Two-sided bounds on the π ionization energies of NH₂CHCHCHCHNH₂

C₄H₈N₂ is the planar all-trans zigzag NH₂–CH–CH–CH–CH–NH₂, numbered 1 to 6 in that order. Its chain bonds lie in the yz plane at ±30° to +y, with the even atoms towards +z, and all its angles are 120°. Its bonds, and their symmetric copies, are N1–C2 = 1.39, C2–C3 = 1.36, C3–C4 = 1.46, N–H = 1.01 and C–H = 1.09 Å. Ĥ is the Coulomb Hamiltonian of 8 π electrons (38 more are frozen) in 6 orbitals: π₁² π₂² π₃² π₄² of Hartree–Fock (RHF) in cc-pVDZ, and the 2 virtual π combinations closest to the STO-3G space. Its rounded integrals define a finite-basis problem, not the continuum one. Energies are in eV, with totals counted from E(RHF) = −264.989 Eh. The Fock levels are π₁ −13.30 (23% each on N1 and N6), π₂ −12.74 (34% each on N1 and N6), π₃ −9.55 (26% each on C3 and C4), π₄ −5.99, π₅ 7.34 (32% each on C2 and C5) and π₆ 11.29 (30% each on C3 and C4). Percentages are uncertified weights of orbitals on atoms and, below, of vectors in excitations i → a of the RHF determinant (only the largest are listed).

ψ is the lowest of 57 ¹Ag states (in C₂h). Bound the vertical ionization energies I₁ ≤ I₂ ≤ …, counted within each symmetry, to ²Bg and ²Au states of C₄H₈N₂⁺ in the same orbitals, with trial spaces of up to n + 1 holes and n particles (1h, 2h1p, …) and sharp floors under higher levels. Bounds are rounded outwards. Widths are taken from the printed bounds; other table entries, intermediate steps and diagnostics use unrounded values.

As exceptions, the intervals for I + ε and comparisons between bounds come from the printed numbers. In the tables, the Ritz value θ₁ is an upper bound, and so is rounded up.

A converged Temple bound fixes ψ's energy at −1.3043. Counted from there, Ritz values θ_j are upper bounds on I_j. Let W be the Gram matrix of their residuals, with W₁₁ = σ₁². Let β_m be level m + 1, rounded down after an untimed diagonalization and proved by a Cholesky factorization, so that I_(m+1) ≥ β_m. If θ_m < β_m, the eigenvalues of the m×m matrix θ_j δ_jk − W_jk/√((β_m − θ_j)(β_m − θ_k)) are lower bounds on I₁ to I_m (Lehmann; Temple for m = 1).

²Bg has 105 states, beginning with 94% π₄ hole, 80% π₂ hole, 60% π₄² → π₆ and 67% π₃ π₄ → π₅, and β₁ = 11.71, β₂ = 13.52 and β₃ = 15.42. The bare π₄ hole has θ = 5.991 + 1.304, and 34% of its variance is from 2h1p terms; its largest part is 15% π₃ π₄ → π₅. At 3h2p, θ₁ = 6.210, θ₂ = 11.820, W₁₁ = 0.9543, W₂₂ = 3.166 and |W₁₂| = 0.3969. Temple gives I₁ ≥ 6.210 − 0.9543/(11.71 − 6.210) ≈ 6.03. For m = 2 the diagonal is 6.210 − 0.9543/7.310 = 6.08 and 11.820 − 3.166/1.700 = 9.96, and the coupling 0.3969/√(7.310×1.700) = 0.113, so I₁ ≥ 6.07 and I₂ ≥ 9.96.
space | size | ms | θ₁ | σ₁ | I₁ ≥ (m = 1) | I₁ ≥ (m = 2) | I₁ ≥ (m = 3) | I₂ without β₁
1h | 2 | 0.9 | 7.30 | 4.84 | 1.98 | – | – | ≤ 14.05
2h1p | 18 | 1 | 6.80 | 3.90 | 3.70 | −13.56 | −1.91 | [4.70, 12.74]
3h2p | 60 | 1 | 6.21 | 0.977 | 6.03 | 6.07 | 6.10 | [9.96, 11.83]
4h3p | 95 | 2 | 6.192 | 0.563 | 6.134 | 6.146 | 6.156 | [11.47, 11.75]
At 3h2p, m = 3 is 1.6 times as tight as Temple. At 2h1p, m = 2 is 6.6 times looser than Temple.

²Au has 105 states, beginning with 89% π₃ hole, 81% π₄² → π₅, 79% π₁ hole and 34% π₃² → π₅, and β₁ = 11.43, β₂ = 12.28 and β₃ = 16.84. The bare π₃ hole has θ = 9.546 + 1.304, and 34% of its variance is from 2h1p terms; its largest part is 12% π₃ π₄² → π₅². At 3h2p, Temple gives I₁ ≥ 9.154 − 1.315²/(11.43 − 9.154) ≈ 8.39.
space | size | ms | θ₁ | σ₁ | I₁ ≥ (m = 1) | I₁ ≥ (m = 2) | I₁ ≥ (m = 3) | I₃ without β₂
1h | 2 | 0.9 | 10.86 | 5.57 | −42.65 | – | – | –
2h1p | 18 | 1 | 9.96 | 4.20 | −2.05 | −715 | 6.56 | [9.34, 13.22]
3h2p | 60 | 1 | 9.16 | 1.31 | 8.39 | −0.18 | 8.92 | [11.79, 12.39]
4h3p | 95 | 2 | 9.125 | 0.824 | 8.829 | 8.891 | 9.033 | [12.14, 12.31]
At 2h1p, m = 3 is 3.5 times as tight as Temple. At 3h2p, m = 2 is 12 times looser than Temple.

The best bounds, including those from β, compare with Koopmans' theorem (ε is the Fock level, as rounded) as follows, for the distinct tabulated levels enclosed to within 2 eV:
state | largest part | I | width/I | Koopmans' −ε | I + ε
1 ²Bg | 94% π₄ hole | [6.156, 6.192] | 0.58% | 5.99 | [0.166, 0.202]
1 ²Au | 89% π₃ hole | [9.033, 9.125] | 1.0% | 9.55 | [−0.517, −0.425]
2 ²Bg | 80% π₂ hole | [11.71, 11.75] | 0.34% | 12.74 | [−1.03, −0.99]
3 ²Au | 79% π₁ hole | [12.28, 12.31] | 0.24% | 13.30 | [−1.02, −0.99]